Weighted Anderson clusters for a spin-(1, ½, ½, ½) Heisenberg strip with four sites, one square and one pendant spin per cell

Each cell n ∈ ℤ has spins aₙ, bₙ, cₙ and dₙ of lengths 1, ½, ½ and ½ (ħ = 1), and

H = Σₙ [aₙ·bₙ + aₙ·cₙ + aₙ·dₙ + cₙ·aₙ₊₁ + dₙ·aₙ₊₁].

Bound the ground-state energy per cell, e, by sharing each coupling among its copies in a finite cluster, equally and then optimally.

Gaps and percentage ranges come from the printed, rounded bounds, and the ranges are rounded outwards (lower ends down, upper ends up).

If the translates of K add up to H, then e is at least K's lowest level. All bounds are verified and rounded outwards. On the consecutive sites a₁, b₁, c₁, d₁, a₂ (written a₁…a₂), equal shares give

K = a₁·b₁ + a₁·c₁ + a₁·d₁ + c₁·a₂ + d₁·a₂.

The sectors of K begin at −3.883 for total spin ½ (6 multiplets), −2.805 for 3/2 (7), −0.662 for 5/2 (4) and 2.5 for 7/2 (1). The lowest is a root of 4λ⁴ + 28λ³ + 55λ² + 23λ − 10. So e ≥ −3.883.

On a₁…d₂, equal shares give

K = (1/2) (a₁·b₁ + a₂·b₂ + a₁·c₁ + a₂·c₂ + a₁·d₁ + a₂·d₂) + c₁·a₂ + d₁·a₂.

The lowest sectors of K begin at −3.173 for total spin 0 (19 multiplets), −3.581 for 1 (43), −3.055 for 2 (40) and −2.097 for 3 (22). So e ≥ −3.581.

The lowest multiplet has ⟨a₁·b₁⟩ = −0.94 and ⟨a₂·b₂⟩ = −0.63; ⟨a₁·c₁⟩ = −0.662 and ⟨a₂·c₂⟩ = −0.634; ⟨a₁·d₁⟩ = −0.662 and ⟨a₂·d₂⟩ = −0.634. To first order, moving part of a positive coupling to a copy with a higher mean raises the level. Optimizing and rounding gives

K = 0.1 a₁·b₁ + 0.9 a₂·b₂ + 0.2 a₁·c₁ + 0.8 a₂·c₂ + 0.2 a₁·d₁ + 0.8 a₂·d₂ + c₁·a₂ + d₁·a₂.

The lowest sectors of K begin at −3.394 for total spin 0, −3.4923 for 1, −3.292 for 2 and −2.954 for 3. So e ≥ −3.493. This cluster's −3.492 in the table below uses the shares before rounding.

Matrix-product states of bond dimension χ give e ≤ −3.111 (χ = 2), −3.329 (χ = 4), −3.347 (χ = 8) and −3.348 (χ = 16 to 48). For 11 of the 24 clusters tried, picked by their results, the table has the lower bound with equal shares, that level's total spin, and the bound with optimized shares. A gap is the distance to −3.348 as a fraction of |e| ≈ 3.348.

cluster | spins | states | equal shares | total spin | gap | optimized | gap | time
a₁…a₂ | 5 | 72 | −3.883 | ½ | 16% | −3.883 | 16% | 0.02 s
c₁…d₂ | 6 | 96 | −3.5 | 3/2 | 4.5% | −3.5 | 4.5% | 0.01 s
b₁…d₂ | 7 | 192 | −3.5 | degenerate | 4.5% | −3.5 | 4.5% | 0.02 s
a₁…c₂ | 7 | 288 | −3.736 | ½ | 12% | −3.714 | 11% | 0.07 s
c₁…a₃ | 7 | 288 | −3.594 | ½ | 7.3% | −3.5 | 4.5% | 0.04 s
d₁…b₃ | 7 | 288 | −3.736 | ½ | 12% | −3.714 | 11% | 0.06 s
a₁…d₂ | 8 | 576 | −3.581 | 1 | 7.0% | −3.492 | 4.3% | 0.07 s
c₁…c₃ | 9 | 1152 | −3.532 | 3/2 | 5.5% | −3.469 | 3.6% | 0.1 s
c₁…d₃ | 10 | 2304 | −3.432 | 2 | 2.5% | −3.413 | 1.9% | 0.2 s
c₁…a₄ | 11 | 6912 | −3.498 | 1 | 4.5% | −3.412 | 1.9% | 0.6 s
a₁…d₃ | 12 | 13824 | −3.493 | 3/2 | 4.3% | −3.409 | 1.8% | 1 s

So −3.409 ≤ e ≤ −3.348. The lower bound comes from the row a₁…d₃, whose shares are listed below. The cluster a₁…c₂, which cuts c₀·a₁, d₀·a₁ on the left and a₂·d₂, c₂·a₃ on the right, leaves an optimized gap of 0.366, which is 2.4 times the 0.152 of b₁…d₂, which cuts a₁·b₁, a₁·c₁, a₁·d₁ on the left and c₂·a₃, d₂·a₃ on the right.

On a₁…d₃, the rounded shares below, listed from left to right, prove e ≥ −3.409. At the optimum, some state of the lowest level gives all copies of a term one mean. The means are uncertified.

term | copies' means at equal shares | new shares | common mean at the optimum | trial state
aₙ·bₙ | −0.94, −0.73, −0.67 | 0.03, 0.5, 0.47 | −0.748 | −0.767
aₙ·cₙ | −0.69, −0.56, −0.67 | 0.05, 0.58, 0.37 | −0.660 | −0.646
aₙ·dₙ | −0.69, −0.56, −0.67 | 0.05, 0.58, 0.37 | −0.660 | −0.646
cₙ·aₙ₊₁ | −0.71, −0.72 | 0.44, 0.56 | −0.670 | −0.646
dₙ·aₙ₊₁ | −0.71, −0.72 | 0.44, 0.56 | −0.670 | −0.646

The classical energy is −2.5, so fluctuations deepen it by 33.9 to 36.4%. Linear spin-wave theory gives −3.3056, above [−3.409, −3.348].

With coupling J on dₙ·aₙ₊₁, the cluster a₁…d₂ has these rounded best shares. The upper bounds use χ ≤ 16.

J | equal-share bound | shares of aₙ·bₙ | aₙ·cₙ | aₙ·dₙ | e ≥ | e ≤
0.25 | −3.124 | 0.1, 0.9 | 0.3, 0.7 | 0.1, 0.9 | −3.054 | −2.953
0.5 | −3.249 | 0.1, 0.9 | 0.3, 0.7 | 0.1, 0.9 | −3.177 | −3.063
1.5 | −3.982 | 0.1, 0.9 | 0.1, 0.9 | 0.2, 0.8 | −3.874 | −3.701
2 | −4.420 | 0, 1 | 0, 1 | 0.25, 0.75 | −4.293 | −4.099